Order of two Bloch levels at Γ in a hexagonal lattice with space group P6̄m2

A particle in the infinite continuum has H = −∇² + V, with

V = 0.05 C₁ + 0.1 C₂
C₁ = sin x − sin y − sin(x − y)
C₂ = [cos x + cos y + cos(x − y)] cos z

The coordinates are the phases bᵢ·r of the cell's reciprocal basis, so ∇² = ∂x² + ∂x∂y + ∂y² + 0.25∂z², with energies in units of ħ²b₁²/2m. Reciprocal vectors G = (h, j, l) have integer entries, and |G|² = h² + hj + j² + 0.25l².

At Bloch vector k = (0, 0, 0), sector A is even under (x, y, z) → (−y, −x, z), and odd under (−x + y, y, −z). Sector B is even under (−x + y, y, z) and (x, x − y, −z). Bound their lowest levels, E_A and E_B, and Δ = E_B − E_A.

Bounds and percentage ranges are rounded outwards (lower limits down, upper ones up). Percentages and bounds on Δ come from the printed numbers.

Term by term V ≥ −(0.05×3 + 0.1×3) = −0.45, and subdividing the cell proves V ≥ v = −0.301.

Sector A has symmetrized waves of kinetic energy 0.25, 1, 1.25, …, of which eight are needed.

function | kinetic energy t | mean square
f₁ = sin z | 0.25 | 1/2
f₂ = [sin x − sin y − sin(x − y)] sin z | 1.25 | 3/4
f₃ = [cos x + cos y + cos(x − y)] sin z | 1.25 | 3/4
f₄ = [sin x − sin y − sin(x − y)] sin 2z | 2 | 3/4
f₅ = [cos x + cos y + cos(x − y)] sin 2z | 2 | 3/4
f₆ = [cos(2x − y) + cos(x − 2y) + cos(x + y)] sin z | 3.25 | 3/4
f₇ = [cos 2x + cos 2y + cos(2x − 2y)] sin z | 4.25 | 3/4
f₈ = [sin 2x − sin 2y − sin(2x − 2y)] sin 2z | 5 | 3/4

C₁f₁ = f₂
C₂f₁ = (1/2) f₅
Vf₁ = 0.05 f₂ + 0.05 f₅
C₁f₂ = (3/2) f₁ − f₃ + f₆ − (1/2) f₇
C₂f₂ = −(1/2) f₄ + (1/4) f₈
Vf₂ = 0.075 f₁ − 0.05 f₃ − 0.05 f₄ + 0.05 f₆ − 0.025 f₇ + 0.025 f₈

So f₁ has energy θ = 0.25, and squared couplings (after normalization) w₂ = 0.05²×(3/2) = 0.00375 and w₅ = 0.05²×(3/2) = 0.00375. Orthogonal to f₁ and f₂, H ≥ t + v ≥ 1 − 0.301 = 0.699. So E = 0.2436 is a lower bound if the Schur complement of H − E on f₁ and f₂ is nonnegative. Each other function lowers that by at most the product of its couplings over t + v − E, which leaves 1/2 × [[a, b], [b, c]], with
a = 0.0064 − 0.00375/1.4554 ≥ 0.00382
c = 1.5096 − 0.00375/0.7054 − 0.00375/1.4554 − 0.00375/2.7054 − 0.0009375/3.7054 − 0.0009375/4.4554 ≥ 1.49985
b = 0.075
As a > 0 and ac ≥ b², E_A ≥ 0.2436. From above, f₁ + u f₂ has energy (0.25 + 0.15 u + 1.875 u²)/(1 + 1.5 u²), and u = −0.05 gives E_A ≤ 0.2463.

Sector B starts at t = 0, 0.25, 1, …, of which twelve are needed.

function | t | mean square
g₁ = 1 | 0 | 1
g₂ = cos x + cos y + cos(x − y) | 1 | 3/2
g₃ = sin x − sin y − sin(x − y) | 1 | 3/2
g₄ = cos 2z | 1 | 1/2
g₅ = [cos x + cos y + cos(x − y)] cos z | 1.25 | 3/4
g₆ = [sin x − sin y − sin(x − y)] cos z | 1.25 | 3/4
g₇ = [cos x + cos y + cos(x − y)] cos 2z | 2 | 3/4
g₈ = cos(2x − y) + cos(x − 2y) + cos(x + y) | 3 | 3/2
g₉ = cos 2x + cos 2y + cos(2x − 2y) | 4 | 3/2
g₁₀ = [cos(2x − y) + cos(x − 2y) + cos(x + y)] cos 2z | 4 | 3/4
g₁₁ = [sin 2x − sin 2y − sin(2x − 2y)] cos z | 4.25 | 3/4
g₁₂ = [cos 2x + cos 2y + cos(2x − 2y)] cos 2z | 5 | 3/4

C₁g₁ = g₃
C₂g₁ = g₅
Vg₁ = 0.05 g₃ + 0.1 g₅
C₁g₅ = −g₆ + (1/2) g₁₁
C₂g₅ = (3/4) g₁ + (1/2) g₂ + (3/4) g₄ + (1/2) g₇ + (1/2) g₈ + (1/4) g₉ + (1/2) g₁₀ + (1/4) g₁₂
Vg₅ = 0.075 g₁ + 0.05 g₂ + 0.075 g₄ − 0.05 g₆ + 0.05 g₇ + 0.05 g₈ + 0.025 g₉ + 0.05 g₁₀ + 0.025 g₁₁ + 0.025 g₁₂

Here θ = 0, and w₃ = 0.05²×(3/2) = 0.00375 and w₅ = 0.1²×(3/4) = 0.0075. Keeping g₁ and g₅, with E = −0.0511 below 0.25 − 0.301:
a = 0.0511 − 0.00375/0.7501 ≥ 0.0461
c = 0.975825 − 0.0065625/0.7501 − 0.001875/1.0001 − 0.001875/1.7501 − 0.00375/2.7501 − 0.0028125/3.7501 − (3/6400)/4.0001 − (3/6400)/4.7501 ≥ 0.9618
b = 0.075
As a > 0 and ac ≥ b², E_B ≥ −0.0511. From above, g₁ + u g₅ has energy (0.15 u + 0.9375 u²)/(1 + 0.75 u²), and u = −0.08 gives E_B ≤ −0.0059.

So far −0.2974 ≤ Δ ≤ −0.2495, which already puts B lower. Now let P project on a sector's n functions of least kinetic energy, listed above or not. Ritz's upper bound ignores the rest. Schur's lower bound keeps the couplings to them, but lowers V to −0.301 among them. Aronszajn's lowers W = V + 0.301 ≥ 0 to WP(PWP)⁻¹PW, and also bounds the second level, which Temple's inequality needs.

sector | n | Ritz (upper) | Schur | Aronszajn | Temple | (upper − best lower)/splitting | time
A | 1 | 0.2500 | 0.2421 | 0.2423 | 0.2332 | 3.0% | 5 ms
A | 4 | 0.2463 | 0.2436 | 0.2437 | 0.2411 | 1.0% | 5 ms
A | 10 | 0.2441105 | 0.2441082 | 0.2441082 | 0.2440967 | 0.00091% | 5 ms
B | 1 | 0.000 | −0.052 | −0.052 | no bound | 20% | 5 ms
B | 5 | −0.0037 | −0.0116 | −0.0112 | −0.0354 | 3.0% | 5 ms
B | 11 | −0.0097631 | −0.0097713 | −0.0097712 | −0.0098923 | 0.0032% | 5 ms
B | 25 | −0.00977071 | −0.00977073 | −0.00977073 | −0.00977104 | 7.9×10⁻⁶% | 6 ms

Hence −0.25388123 ≤ Δ ≤ −0.25387891, and B is lower. Among all the levels at this k (uncertified), E_A is band 3 and E_B is band 1.

First-order perturbation theory gives Δ = −0.25. Second order gives 0.25 − 0.00375/1 − 0.00375/1.75 ≈ 0.24410714 for A, which is provably too low, by 0.00041% to 0.0014% of |Δ|. For B it gives 0 − 0.00375/1 − 0.0075/1.25 ≈ −0.00975000, which is provably too high, by about 0.0082% of |Δ|.

Against E_B ≈ −0.009770722 (from a more precise calculation), at n = 11 the Ritz value, −0.009763199, is 0.000007523 too high and the Schur bound, −0.009771270, is 0.000000548 too low. The omitted part of the state has mean kinetic energy 4.2 and mean potential −0.02 (uncertified), where the bound assumes −0.301. Giving every omitted function the least of their kinetic energies, 3.25, makes the Schur bound −0.009773855, which multiplies its error by 5.7. Using the floor −0.45 instead makes the Schur bound −0.009771592, which multiplies its error by 1.6.